The anatomy of a DQG certificate for H₂GeBH with B–Ge at 2.8 Å, (6e, 7o)

The model geometry is Cs, with these bond lengths in Å: B–Ge 1.90; B–H1 1.19; Ge–H2, Ge–H3 1.53. Angles: H2–Ge–B 115°, H1–B–Ge 159°. Dihedral: H2–Ge–B–H1 114°. From there B–Ge is set to 2.8 Å, the pieces moving rigidly. H is the Coulomb Hamiltonian of 6 electrons in the 7 natural orbitals of a ¹A′ CASSCF/cc-pVDZ solution, with 17 inner orbitals (12 a′, 5 a″) kept full. This finite model is defined by its integrals in double precision, and its lower bounds say nothing about the continuum.

Orbitals (Cs labels; main atomic weights):
1 (a′): σ(B–H1); H1 1s 48%, B 2s 27%
2 (a′): σ(B–Ge); Ge 4p 34%, B 2p 25%, B 2s 24%
3 (a′): π(B–Ge); Ge 4p 40%, B 2p 30%, B 2s 18%
4 (a′): π*(B–Ge); B 2p 53%, Ge 4p 41%
5 (a′): σ*(B–Ge); Ge 4p 41%, B 2p 29%
6 (a″): B 2p
7 (a′): σ*(B–H1); H1 1s 48%, B 2p 35%

The determinant Φ with occupations |2220000⟩ lies at −2101.5427 hartree. E is H's lowest singlet eigenvalue, in millihartree (mEh) from there, and −E will be called the correlation energy. Which spin and symmetry blocks of the D, Q and G conditions carry the lower bound, and which squares hold its slack?

Energy bounds are rounded outwards (lower ones down, upper ones up). The gaps and percentages that follow come from the printed numbers, except the channels' shares in Φ and Ψ, which are rounded to add up to 100%.

⟨H⟩ is linear in the one- and two-electron density matrices (the moments), so its minimum under conditions that every state obeys is a lower bound, here certified in interval arithmetic. The minimizing moments are called the optimum. With annihilators a, occupations n = a†a and their total N, ⟨B†B⟩ ≥ 0 for any linear combination B of monomials aa (D), a†a† (Q) or a†a (G). For aaa (T1) or a†aa (T2), the three-electron terms cancel in ⟨B†B + BB†⟩ ≥ 0. T2′ is ⟨B†B + CC†⟩ ≥ 0, where C is of type a†aa and B adds single annihilators to it. The moments are spin-invariant, and obey the sum rules ⟨X(N − 6)⟩ = ⟨XS_z⟩ = 0 for X = 1 or a†a. So the 6 electrons form 6 singlet and 9 triplet pairs, and the 8 holes 10 and 18. The singlet operators are P(p,q) = (a_p↑a_q↓ + a_q↑a_p↓)/√2, P(p,p) = a_p↑a_p↓ and C(p,q) = (a†_p↑a_q↑ + a†_p↓a_q↓)/√2, and the triplets are represented by R(p,q) = a_p↑a_q↑ and M(p,q) = a†_p↑a_q↓. Each condition thus splits into a singlet and a triplet channel, which are matrices with a row for each operator.

Full CI (280 ¹A′ functions) gives a state Ψ with the leading weights |2220000⟩ 0.810, |2202000⟩ 0.117, |2020200⟩ 0.018, |2111100⟩ 0.0090, |2110020⟩ 0.0073, |0220002⟩ 0.0048 and occupations 1.977, 1.915, 1.708, 0.273, 0.073, 0.036, 0.018. Ψ proves E ≤ −95.306 and is numerically exact, so a lower bound's gap to that is its own slack. DQG gives E ≥ −110.32 in 0.1 s, a gap of 15.014 mEh, or 16% of the correlation energy.

The multipliers found write H − L = Σ w B†B, with L the bound and w ≥ 0 in mEh, up to the sum rules and the spin average. So in Φ the squares add up to −L = 110.32 mEh. These are the largest, with the leading terms of each normalized B (all such details are uncertified).
block | terms of B that annihilate Φ | its other terms | w | ⟨B†B⟩ in Φ | product
G singlet A′ | −0.41 C(2,5) + 0.38 C(7,7) − 0.35 C(3,4) + … | 0.42 C(1,1) − 0.23 C(2,2) − 0.20 C(3,3) − 0.18 C(4,3) − 0.11 C(5,2) + … | 711 | 0.047 | 33.4
G singlet A′ | 0.75 C(1,7) + 0.32 C(2,7) + 0.21 C(2,5) + … | 0.12 C(1,1) + 0.10 C(4,3) + 0.09 C(7,1) − 0.09 C(2,2) + 0.08 C(5,2) + … | 651 | 0.029 | 18.9
D singlet A′ | 0.68 P(6,6) + 0.63 P(7,7) + 0.22 P(1,7) + … | 0.09 P(2,3) + 0.09 P(1,1) + 0.09 P(2,2) + 0.09 P(3,3) − 0.02 P(1,3) + … | 248 | 0.032 | 7.94
Q singlet A′ | 0.76 P†(1,1) − 0.37 P†(1,2) + 0.33 P†(2,2) + … | 0.10 P†(4,4) + 0.10 P†(6,6) + 0.08 P†(5,5) + 0.07 P†(7,7) − 0.05 P†(4,5) + … | 224 | 0.033 | 7.39
That is 61% of the sum.

In Ψ they add up to the gap, and the bound would be exact if every B annihilated Ψ. These are the largest there.
block | terms of B that annihilate Φ | its other terms | w | ⟨B†B⟩ in Ψ | product
G singlet A′ | −0.41 C(2,5) + 0.38 C(7,7) − 0.35 C(3,4) + … | 0.42 C(1,1) − 0.23 C(2,2) − 0.20 C(3,3) − 0.18 C(4,3) − 0.11 C(5,2) + … | 711 | 0.0024 | 1.71
G triplet A′ | 0.54 M(1,2) + 0.48 M(7,7) − 0.41 M(1,1) + … | 0.01 M(4,2) − 0.01 M(4,3) − 0.01 M(7,1) | 311 | 0.0053 | 1.65
G singlet A′ | 0.52 C(2,5) − 0.36 C(3,4) + 0.28 C(1,4) + … | −0.20 C(2,2) + 0.17 C(3,3) − 0.08 C(4,3) + 0.06 C(5,2) + 0.05 C(4,1) + … | 212 | 0.0056 | 1.19
G singlet A′ | 0.75 C(1,7) + 0.32 C(2,7) + 0.21 C(2,5) + … | 0.12 C(1,1) + 0.10 C(4,3) + 0.09 C(7,1) − 0.09 C(2,2) + 0.08 C(5,2) + … | 651 | 0.0015 | 0.977
That is 37% of the sum.

Each channel's share of those two sums, over all its squares before rounding, and the bound without it:
channel | rows | in Φ | in Ψ | E ≥ without it | factor on the gap
D singlet | 28 | 15% | 11% | −121.0 | ×1.71
D triplet | 21 | < 1% | 7% | −111.87 | ×1.10
Q singlet | 28 | 11% | 10% | −115.4 | ×1.34
Q triplet | 21 | < 1% | < 1% | −110.32 | ×1.00
G singlet | 49 | 61% | 47% | −351 | ×17.0
G triplet | 49 | 13% | 25% | −116.4 | ×1.40

Without the G singlet, the optimum violates G, for example on orbitals 2 [σ(B–Ge)], 3 [π(B–Ge)], 4 [π*(B–Ge)] and 5 [σ*(B–Ge)]. Take B₁ = a†₄↓a₃↓, B₂ = a†₃↑a₄↑ and B₃ = a†₂↑a₅↑.
rounded mean of | Ψ | optimum
B₁†B₁ = n₃↓(1−n₄↓) = n₃↓ − n₃↓n₄↓ | 0.850 | 0.617
B₂†B₂ = (1−n₃↑)n₄↑ = n₄↑ − n₃↑n₄↑ | 0.133 | 0.259
B₃†B₃ = (1−n₂↑)n₅↑ = n₅↑ − n₂↑n₅↑ | 0.031 | 0.242
B₁†B₂ = a†₃↓a₄↓a†₃↑a₄↑ = a†₃↑a†₃↓a₄↓a₄↑ | −0.320 | −0.333
B₁†B₃ = a†₃↓a₄↓a†₂↑a₅↑ = −a†₂↑a†₃↓a₅↑a₄↓ | −0.040 | −0.287
B₂†B₃ = a†₄↑a₃↑a†₂↑a₅↑ = −a†₂↑a†₄↑a₅↑a₃↑ | 0.021 | −0.027
For B = B₁ + B₂ + B₃, the last column gives ⟨B†B⟩ = 0.617 + 0.259 + 0.242 − 2×0.333 − 2×0.287 − 2×0.027 = −0.176, against 0.336 in Ψ.

Without the D singlet, the optimum violates D, for example on orbitals 3 [π(B–Ge)], 4 [π*(B–Ge)] and 6 [B 2p]. Take B₁ = a₃↓a₃↑, B₂ = a₄↓a₄↑ and B₃ = a₆↓a₆↑.
rounded mean of | Ψ | optimum
B₁†B₁ = n₃↑n₃↓ | 0.842 | 0.801
B₂†B₂ = n₄↑n₄↓ | 0.128 | 0.123
B₃†B₃ = n₆↑n₆↓ | 0.018 | 0.008
B₁†B₂ = a†₃↑a†₃↓a₄↓a₄↑ | −0.320 | −0.330
B₁†B₃ = a†₃↑a†₃↓a₆↓a₆↑ | −0.061 | −0.082
B₂†B₃ = a†₄↑a†₄↓a₆↓a₆↑ | 0.020 | −0.040
For B = B₁ + 2B₂ + 2B₃, the last column gives ⟨B†B⟩ = 0.801 + 4×0.123 + 4×0.008 − 4×0.330 − 4×0.082 − 8×0.040 = −0.643, against 0.062 in Ψ.

Without the G triplet, the optimum violates G, for example on orbital 6 [B 2p]. For B = a†₆↑a₆↓, B†B = (1−n₆↑)n₆↓ = n₆↓ − n₆↑n₆↓ has the rounded mean 0.000 in Ψ, but −0.004 in that optimum.

Without the Q singlet, the optimum violates Q, for example on orbitals 2 [σ(B–Ge)], 3 [π(B–Ge)] and 4 [π*(B–Ge)]. Take B₁ = a†₄↑a†₄↓, B₂ = a†₃↑a†₃↓ and B₃ = a†₂↑a†₂↓.
rounded mean of | Ψ | optimum
B₁†B₁ = (1−n₄↑)(1−n₄↓) = 1 − n₄↑ − n₄↓ + n₄↑n₄↓ | 0.854 | 0.854
B₂†B₂ = (1−n₃↑)(1−n₃↓) = 1 − n₃↑ − n₃↓ + n₃↑n₃↓ | 0.134 | 0.140
B₃†B₃ = (1−n₂↑)(1−n₂↓) = 1 − n₂↑ − n₂↓ + n₂↑n₂↓ | 0.029 | 0.044
B₁†B₂ = a₄↓a₄↑a†₃↑a†₃↓ = a†₃↑a†₃↓a₄↓a₄↑ | −0.320 | −0.318
B₁†B₃ = a₄↓a₄↑a†₂↑a†₂↓ = a†₂↑a†₂↓a₄↓a₄↑ | 0.006 | −0.061
B₂†B₃ = a₃↓a₃↑a†₂↑a†₂↓ = a†₂↑a†₂↓a₃↓a₃↑ | −0.002 | −0.037
For B = B₁ + 2B₂ + 2B₃, the last column gives ⟨B†B⟩ = 0.854 + 4×0.140 + 4×0.044 − 4×0.318 − 4×0.061 − 8×0.037 = −0.222, against 0.234 in Ψ.

Without the D triplet, the optimum violates D, for example on orbitals 2 [σ(B–Ge)], 3 [π(B–Ge)], 4 [π*(B–Ge)] and 5 [σ*(B–Ge)]. Take B₁ = a₅↑a₂↑ and B₂ = a₄↑a₃↑.
rounded mean of | Ψ | optimum
B₁†B₁ = n₂↑n₅↑ | 0.005 | 0.000
B₂†B₂ = n₃↑n₄↑ | 0.004 | −0.002
B₁†B₂ = a†₂↑a†₅↑a₄↑a₃↑ | −0.002 | −0.006
The last column's −0.002 for B₂ is already impossible, and the cross term makes it worse. For B = B₁ + B₂, ⟨B†B⟩ = 0.000 − 0.002 − 2×0.006 = −0.014, against 0.005 in Ψ.

Dropping a single symmetry block of G gives these lower bounds, and factors on the gap.
symmetry | rows | singlet | triplet
A′ | 37 | −351 (×17.0) | −116.3 (×1.40)
A″ | 12 | −110.92 (×1.04) | −110.34 (×1.00)

Adding three-index channels to DQG, one at a time:
added | rows | E ≥ | gap closed | seconds
T1 doublet | 112 | −101.69 | 57% | 0.2
T1 quartet | 35 | −109.25 | 7.1% | 0.1
T2′ doublet | 350 | −96.022 | 95% | 1.4
T2′ quartet | 147 | −101.21 | 61% | 0.3
all four | 644 | −95.985 | 95% | 1.8